Ground-state bootstrap of an anharmonic well in a magnetic field

A spinless particle of unit mass and charge moves in ℝ², with ħ = 1, in a uniform field B = 2 across the plane. H = ½(p − A)² + V, with A = ½B(−y, x) and
  V = x² + 0.25x⁴ − y² + 0.25y⁴ + 0.25x²y.
Bound the ground energy E₀ on both sides.

Bounds, including those on V and trial energies, are rounded outwards (lower ones down, upper ones up). Widths, growth factors and percentages come from the printed numbers, and keep two significant digits.

Expanded,
  H = 0.5p_x² + 0.5p_y² − xp_y + yp_x + 0.25x⁴ + 0.25y⁴ + 0.25x²y + 1.5x² − 0.5y².
Means are averaged over the symmetry x → −x with complex conjugation. The equations of motion are
  i[H, x] = p_x + y
  i[H, y] = p_y − x
  i[H, p_x] = p_y − x³ − 0.5xy − 3x
  i[H, p_y] = −p_x − y³ − 0.25x² + y
and stationarity gives
  O = x: ⟨p_x⟩ + ⟨y⟩ = 0
  O = p_y: −⟨p_x⟩ − ⟨y³⟩ − 0.25⟨x²⟩ + ⟨y⟩ = 0
  O = xy: ⟨xp_y⟩ + ⟨yp_x⟩ − ⟨x²⟩ + ⟨y²⟩ = 0
  O = xp_x: ⟨p_x²⟩ + ⟨xp_y⟩ + ⟨yp_x⟩ − ⟨x⁴⟩ − 0.5⟨x²y⟩ − 3⟨x²⟩ = 0
  O = yp_y: ⟨p_y²⟩ − ⟨xp_y⟩ − ⟨yp_x⟩ − ⟨y⁴⟩ − 0.25⟨x²y⟩ + ⟨y²⟩ = 0
No operator lowers the ground energy, so ⟨O†[H, O]⟩ ≥ 0:
  O = x − iy: −⟨xp_y⟩ + ⟨yp_x⟩ + ⟨x²⟩ + ⟨y²⟩ + 1 ≥ 0
  O = p_x + ip_y: −⟨p_x²⟩ − ⟨p_y²⟩ + ⟨x³p_y⟩ − ⟨y³p_x⟩ − 0.25⟨x²p_x⟩ + 0.5⟨xyp_y⟩ + 3⟨xp_y⟩ + ⟨yp_x⟩ + 1.5⟨x²⟩ + 1.5⟨y²⟩ + 0.25⟨y⟩ + 1 ≥ 0
  O = p_x − ip_y: ⟨p_x²⟩ + ⟨p_y²⟩ − ⟨x³p_y⟩ + ⟨y³p_x⟩ + 0.25⟨x²p_x⟩ − 0.5⟨xyp_y⟩ − 3⟨xp_y⟩ − ⟨yp_x⟩ + 1.5⟨x²⟩ + 1.5⟨y²⟩ + 0.25⟨y⟩ + 1 ≥ 0
  O = p_x − ix: −⟨p_x²⟩ + ⟨xp_y⟩ − ⟨yp_x⟩ − ⟨x⁴⟩ − 0.5⟨x²y⟩ − 1.5⟨x²⟩ + 0.25⟨y⟩ + 2 ≥ 0
  O = p_y − iy: −⟨p_y²⟩ + ⟨xp_y⟩ − ⟨yp_x⟩ − ⟨y⁴⟩ − 0.25⟨x²y⟩ + 2.5⟨y²⟩ ≥ 0
Products of x and p are Weyl-ordered.

The lowest Landau level and V ≥ −1.001, which a sum of squares proves, give E₀ ≥ −0.001. With mixed moments, H equals 0.16 + v†Gv, where the positive pivots of G's Gaussian elimination show that it is a sum of squares:
  v = (ip_y, p_x, y², x², y, ix, 1), G = [0.5, 0.366, −0.027, 0.222, 0.484, −0.5, 0.01; 0.366, 0.5, 0, 0, 0.5, −0.867, 0; −0.027, 0, 0.25, 0, 0, −0.016, −0.534; 0.222, 0, 0, 0.25, 0.125, 0.13, −0.054; 0.484, 0.5, 0, 0.125, 0.568, −0.798, −0.027; −0.5, −0.867, −0.016, 0.13, −0.798, 1.608, 0.005; 0.01, 0, −0.534, −0.054, −0.027, 0.005, 1.191], pivots ≈ 0.50, 0.23, 0.25, 0.035, 0.0040, 0.026, 0.039
So E₀ ≥ 0.16.

By themselves, squares O†O with O above weight 2 add nothing, since their leading terms can't cancel. They count in the rows that impose both ⟨O†O⟩ ≥ 0 and ⟨O†[H, O]⟩ ≥ 0. The weights are 1 for x and y and 2 for each momentum. The table has the least and greatest ⟨H⟩ that the constraints allow, for all O up to a weight, from exactly checked semidefinite duals. The width between them is relative to E₀ − min V ≈ 1.83.

constraints | free moments | lower | upper | width | seconds
squares only | 16 | 0.25 | none | — | 0.02
both, weight 2 | 13 | 0.25 | 1.09 | 0.46 | 0.03
both, weight 3 | 27 | 0.780 | 1.03 | 0.14 | 0.1
both, weight 4 | 43 | 0.82574 | 0.915 | 0.049 | 0.4
both, weight 5 | 70 | 0.826531 | 0.82733 | 4.4×10⁻⁴ | 3
both, weight 6 | 99 | 0.82654198 | 0.82654230 | 1.7×10⁻⁷ | 14

A trial state with 46 oscillator states a mode gives E₀ ≤ 0.82654205. With constraints left out at weight 5, each bound's distance from the opposite end of the best interval, [0.82654198, 0.82654205], grows by the factor in brackets:

restriction | lower | upper
momenta appear in no product | 0.72 (×9600) | 1.05 (×280)
no product of two momenta | 0.82594 (×54) | 0.923 (×120)
no O above weight 2 mixes variables | 0.8205 (×550) | 0.95 (×160)
⟨O†[H, O]⟩ ≥ 0 only to weight 4, stationarity kept | 0.82574 (×73) | 0.915 (×110)
⟨O†O⟩ only to weight 4 | 0.826492 (×4.5) | 0.8333 (×8.6)

With ⟨H⟩ at most the trial state's energy, the constraints bound other means, beside uncertified values.

mean of | certified at weight 5 | an optimum with squares only
L = xp_y − yp_x | [1.03966, 1.04026] | 1.47
x² + y² | [1.66076, 1.66120] | 2.25
y | [−0.8351, −0.8330] | −0.014
x² − y² | [−1.15130, −1.15102] | −1.81
(x² + y²)² | [4.3213, 4.3231] | 5.05

The trial states (x + iy)ᵐ exp(−(x² + y²)/4v) have energies
  m = 0: 0.25/v + v + 1.5v² ≤ 1.249 at v = 0.35
  m = 1: 0.5/v − 1 + 2v + 4.5v² ≤ 1.664 at v = 0.32
At B = 0, weight 5 and a trial state put the ground energy in [0.461613, 0.461632], so the diamagnetic shift is in [0.3649099, 0.3649291]. Keeping the zero-field state adds B²⟨x² + y²⟩/8 ≈ 0.790, which is 120% above the shift's upper bound. In other fields, at weight 5:

B | E₀ | ⟨xp_y − yp_x⟩
1 | [0.56482, 0.56503] | [0.3960, 0.3966]
3 | [1.1643, 1.1715] | [1.983, 2.002]
4 | [1.544, 1.599] | [2.82, 2.99]